Weighted clusters for the spin-1 Heisenberg model on a modulated face-centred cubic lattice, J = (−0.4, 1, 0.5)

Spins 1 sit on an infinite face-centred cubic lattice with a periodic pattern of couplings. Its 3D cell has four sites (A1 to A4), and A2(0,1,0) is A2 shifted by (0,1,0) cells. Each cell's 24 bonds form three symmetry classes:
class 1, J₁ = −0.4: A1–A2(0,1,0), A1–A3(0,1,0), A1–A4, A2–A3, A2–A4(0,−1,0), A3–A4(0,−1,0) (making tetrahedra)
class 2, J₂ = 1: A1–A2(0,0,−1), A1–A3(1,0,0), A1–A4(1,0,−1), A2–A3(1,0,1), A2–A4(1,0,0), A3–A4(0,0,−1) (making tetrahedra)
class 3, J₃ = 0.5: A1–A2, A1–A2(0,1,−1), A1–A3, A1–A3(1,1,0), A1–A4(1,0,0), A1–A4(0,0,−1), A2–A3(1,0,0), A2–A3(0,0,1), A2–A4, A2–A4(1,−1,0), A3–A4, A3–A4(0,−1,−1) (making a connected net)
H = Σ J Sᵢ·Sⱼ counts each bond once, with ħ = 1. Bound the ground-state energy per site, e.

Bounds are rounded outwards (lower ones down, upper ones up). Unless stated otherwise, gaps and percentages come from the printed numbers.

Let c₁, c₂, c₃ be the means of ⟨S·S⟩ over each class. Then e = −0.6 c₁ + 1.5 c₂ + 1.5 c₃. Adding angular momenta shows −c₁ ≥ −1 on a bond, 6c₂ ≥ −4 on a tetrahedron (A1, A2(0,0,−1), A3(1,0,0), A4(1,0,−1)) and 2c₂ + 4c₃ ≥ −4 on a tetrahedron (A1, A2, A3(1,0,0), A4(1,0,0)). Multiplying by 0.6, 0.125 and 0.375 and summing gives e ≥ −2.6000.

Any state bounds e from above. These repeat a unit along the given cell vectors, perhaps with commuting or disjoint gates on top, so that interval arithmetic can evaluate them on the infinite lattice.
optimized unit | repeated by | e ≤
eight unentangled spins | (1,0,0) (0,1,1) (0,1,−1) | −1.6 + 10⁻⁶
eight spins with 48 commuting gates exp(−iθSᶻSᶻ), one a bond, in local axes | (1,0,0) (0,1,1) (0,1,−1) | −1.7883
two 8-site clusters | (1,1,1) (1,1,−1) (1,−1,1) | −1.7595
two 8-site clusters joined by five 3-site gates | (1,0,1) (1,0,−1) (0,2,0) | −1.7749

For Anderson's cluster bound, spread one cell's total couplings, −2.4 for c₁, 6 for c₂ and 6 for c₃, over the matching terms in a cluster, to make an operator W. Averaged over its symmetry copies, ⟨W⟩ = 4e in the ground state, so e ≥ λ/4 for its lowest eigenvalue λ. The weights can be tuned, and other terms added with weights that cancel over equivalent places, since neither changes that average. These are five of 38 clusters tried with tuned weights, each the best trade-off of bound and simplicity in its size range, except IV, picked as a weaker contrast:
I, A1 with four of its twelve neighbours: A1, A3(1,0,0), A4(1,0,−1), A4(1,0,0), A3(1,1,0)
II, a tetrahedron with two of its 24 neighbours: A1, A2, A3(1,0,0), A4(1,0,0), A1(0,−1,0), A2(0,0,−1)
III, a class-3 bond with six of its 18 neighbours: A1, A2, A3(1,0,0), A4(1,0,0), A1(0,−1,0), A2(0,1,0), A1(0,0,1), A2(0,0,−1)
IV, a tetrahedron with four of its 24 neighbours: A1, A2, A3(1,0,0), A4(1,0,0), A3(0,1,0), A4(0,−1,0), A1(1,−1,0), A2(1,1,0)
V, A1 with nine of its twelve neighbours: A1, A2(0,0,−1), A3(1,0,0), A4(1,0,−1), A2, A3, A4(1,0,0), A4(0,0,−1), A2(0,1,−1), A3(1,1,0)

The table has certified lower bounds on e, with the number of free weights in brackets. The gap is from a row's best bound to the best trial state's energy, relative to that energy's magnitude, 1.7883.
cluster | sites | bonds by class | equal weights | tuned weights | added pair terms | added four-site terms | gap | seconds
I | 5 | 1+3+4 | −2.8387 | −2.5721 (2) | −2.4988 (4) | −2.4738 (5) | 38% | 0.1
II | 6 | 1+4+6 | −2.6697 | −2.3381 (8) | −2.3206 (18) | −2.3020 (30) | 29% | 0.3
III | 8 | 2+6+8 | −2.6136 | −2.2407 (6) | −2.2277 (14) | −2.2116 (26) | 24% | 1
IV | 8 | 4+2+4 | −3.2401 | none free | none free | none free | 81% | <0.1
V | 10 | 3+9+12 | −2.1173 | −2.0188 (3) | −2.0158 (6) | not run | 13% | 21
On V, tuned weights close 30% of the gap from −2.1173 and added pair terms 0.91%. The 6 sites of II beat the 8 of IV by 0.9381.

Number the sites of V from 1 to 10. Each row's terms share its weight evenly.
for | terms | equal weight | mean in a ground state of that W | tuned weight
c₁ | 5–6, 7–10, 8–9 | −2.4 | 0.879 | −2.4
c₂ | 1–2, 1–3, 1–4 | 2 | −0.230 | 3.2
c₂ | 2–3, 2–4, 3–4 | 2 | −0.744 | 1.6
c₂ | 5–7, 6–8, 9–10 | 2 | −0.929 | 1.2
c₃ | 1–5, 1–6, 1–7, 1–8, 1–9, 1–10 | 3 | −0.384 | 3.7
c₃ | 2–6, 2–8, 3–5, 3–7, 4–9, 4–10 | 3 | −0.467 | 2.3
Equal weights let c₂ be −0.929 on 5–7 but −0.230 on the equivalent 1–2. Tuning gives these two terms the weights 0.40 and 1.1, and both means become −0.527 in a mixture of the tuned W's lowest states. For total Sᶻ = 0, 1, 2, 3, 4, W's lowest levels are −8.0762, −8.0762, −8.0762, −8.0731, −7.9458, and no other sector goes below the least of them. With these rounded weights, interval Cholesky factorization proves W ≥ −8.0762, so e ≥ −2.0191. The table's −2.0188 comes from a separate certificate, with the weights tuned to seven decimals.

That optimum still tells apart operators that the lattice makes equivalent. Added terms equalize the sets (a) and (b) in turn.
set | added terms | mean just before its turn | weight
(a) | (S·S)² on 1–5, 1–6, 1–7, 1–8, 1–9, 1–10 | 1.693 | −0.3
(a) | (S·S)² on 2–6, 2–8, 3–5, 3–7, 4–9, 4–10 | 1.753 | 0.3
(b) | (S·S)² on 1–2, 1–3, 1–4 | 1.857 | −0.13
(b) | (S·S)² on 2–3, 2–4, 3–4 | 1.878 | 0.01
(b) | (S·S)² on 5–7, 6–8, 9–10 | 1.909 | 0.12
The six earlier weights are now −2.4, 3.16, 1.54, 1.3, 3.55, 2.45. With this rounding, W ≥ −8.0636, so e ≥ −2.0159, a gain of 0.0032. With unrounded weights, the two steps bring 72% and 28% of the gain. The table's −2.0158 comes from a separate certificate, with the weights tuned to seven decimals.

The best lower bound is the table's entry for V with added pair terms, whose certificate isn't printed. So −2.0158 ≤ e ≤ −1.7883, which is 0.1883 to 0.4158 below the unentangled state's −1.6.
uncertified mean | optimum of cluster V | best trial state | difference × coefficient in e
c₁ | 0.9483 | 0.9208 | 0.0165
c₂ | −0.5320 | −0.4416 | 0.1356
c₃ | −0.4326 | −0.3824 | 0.0753
The last column adds up to 0.2274, which differs from cluster V's gap of 0.2275 owing to rounding.

Retuning cluster III, without added terms, at other values of J₃ gives these bounds, beside its uncertified means:
J₃ | e ≥ | c₁ | c₂ | c₃
−0.1 | −1.9085 | 0.91 | −0.90 | 0.06
0.1 | −1.9092 | 0.91 | −0.89 | −0.07
0.3 | −2.0090 | 0.92 | −0.80 | −0.28
0.7 | −2.5736 | 0.85 | −0.56 | −0.58
0.9 | −2.9574 | 0.85 | −0.23 | −0.78
1.3 | −4.2880 | 0.92 | 0.75 | −1.25
Used as a trial state at another J₃, the original ground state has energy e + (3c₃)(J₃ − 0.5), which can't be below that row's bound. Since e ≤ −1.7883, J₃ = 0.9 gives c₃ ≥ (−2.9574 + 1.7883)/1.2 ≥ −0.975 and J₃ = −0.1 gives c₃ ≤ (−1.9085 + 1.7883)/(−1.8) ≤ 0.067.